Zero-range trimers of two identical ⁸⁸Sr bosons and one ⁴⁰K atom

Two identical ⁸⁸Sr bosons and one ⁴⁰K atom are at rest in the continuum, with orbital angular momentum L = 0. Units are such that ħ²/2m = 5/11 and 1. The ⁸⁸Sr–⁴⁰K pairs alone have zero-range s-wave forces, which act only while the third particle's wave number q is below Λ = 1. The scattering length is a = −30, −200, −1000, ∞, 1000, 100 or 20. Enclose the trimers' energies E = −B.

Bounds and ranges are rounded outwards (lower ends down, upper ends up), with λ rounded up. Percentage excesses and successive ratios come from the printed bounds.

Counting levels. Below the dimer threshold, the number of levels under −B equals the number of eigenvalues above 1 of the Skorniakov–Ter-Martirosian kernel K(q, q′) on 0 < q < Λ (Birman–Schwinger). With k = ħ²/2m, a pair ij and its spectator l have kinetic energy κp² + νq², where κ = kᵢ + kⱼ and ν = kₗ + kᵢkⱼ/κ, and d(q) is the pair's inverse scattering amplitude. Passing a particle k from a pair κ to a pair κ′ contributes w/(π sin φ) times the Legendre function Q₀(z) = artanh(1/z), where sin φ = k/√(κκ′) and w counts the exchanges:
⁸⁸Sr–⁴⁰K has κ = 16/11 and ν = 135/176, so d(q) = √(0.5273q² + (11/16)B) − 1/a;
w = 1 and sin φ ≈ 0.6875 give K ≈ 0.4630 Q₀[((16/11)q² + (16/11)q′² + B)/(2qq′)]/√(d(q) d(q′)).
These decimals are rounded, and everything is calculated from the unrounded κ, ν and sin φ.

Scale invariance. At B = 1/a = 0 and without the cut-off, K multiplies q^(is − 1/2) by 2w sinh(φs)/[s sin 2φ cosh(πs/2)]. At s = 0 and φ ≈ 0.75804 this becomes 2wφ/sin 2φ, which is at most λ = 1.519. It falls to 1 at s₀ ∈ [0.65723, 0.65724], so when every a is infinite there is an Efimov tower, with energy ratios tending to exp(2π/s₀) ≈ 1.419×10⁴. Since Q₀ is positive and falls as B grows, Schur's test rules out levels below −B if d(q) ≥ λq√(ν/κ) for all q < Λ. Take a = ∞. The worst q is Λ, so B ≤ κ(λΛ√(ν/κ) + 1/a)² − νΛ² ≤ 1.01.

Sharper tests. A trace of K² or K⁴ below 1 also excludes levels. For two-sided bounds, K is interpolated at n Gauss points on each of about 9 panels (more at shallower depths). Analyticity bounds the error in the Hilbert–Schmidt norm by a δ ∝ 3⁻ⁿ, and no eigenvalue moves by more. For the lowest level:
test | B ≥ | B ≤ | its excess over the best lower bound | time
Schur's test | – | 1.01 | 75120% | <0.01 s
tr K² < 1 | – | 0.00310 | 131% | 0.04 s
tr K⁴ < 1 | – | 0.00148 | 10% | 0.05 s
n = 7, δ ≈ 0.12 | – | 0.00725 | 440% | 0.09 s
n = 10, δ ≈ 0.0045 | 0.0012 | 0.0015 | 12% | 0.06 s
n = 14, δ ≈ 5.5×10⁻⁵ | 0.001341 | 0.001344 | 0.095% | 0.08 s
n = 19, δ ≈ 2.3×10⁻⁷ | 0.00134272 | 0.00134275 | 0.0022% | 0.1 s
At that level K's largest eigenvalues in size are about 1.000, 0.417, 0.164, 0.067 and 0.029; all but the 1 are slack in the traces. As the depth below threshold shrinks, the three highest eigenvalues rise (uncertified; the trace runs over all, unrounded):
depth | first | second | third | tr K²
0.1 | 0.4796 | 0.0748 | 0.0132 | 0.2358
0.01 | 0.8074 | 0.2442 | 0.0740 | 0.7177
0.001 | 1.022 | 0.4416 | 0.1789 | 1.279
0.0001 | 1.159 | 0.6227 | 0.3044 | 1.853
1×10⁻⁵ | 1.248 | 0.7750 | 0.4331 | 2.430
1×10⁻⁷ | 1.352 | 0.9979 | 0.6662 | 3.582
1×10⁻⁹ | 1.406 | 1.141 | 0.8505 | 4.735

The spectrum, with n = 19 (14 for the last column) and up to five levels. Depths are measured from the threshold.
a | threshold B | depths of the levels | any other is shallower than
−30 | 0 | none found | 8×10⁻¹²
−200 | 0 | [0.0006905, 0.0006907] | 8×10⁻¹²
−1000 | 0 | [0.001201, 0.001203] | 8×10⁻¹²
∞ | 0 | [0.0013427, 0.0013428]; [9.4564×10⁻⁸, 9.4570×10⁻⁸] | 8×10⁻¹²
1000 | 1.455×10⁻⁶ | [0.001486, 0.001487]; [1.667×10⁻⁶, 1.668×10⁻⁶] | 1×10⁻¹⁰
100 | 0.0001455 | [0.002855, 0.002856]; [7.259×10⁻⁶, 7.260×10⁻⁶] | 1×10⁻⁸
20 | 0.003636 | [0.009717, 0.009718] | 4×10⁻⁷
At a = ∞ successive ratios lie in [14197, 14200], against the limit of about 1.419×10⁴. At a = −200 and −1000 the trimer is Borromean, as no pair binds.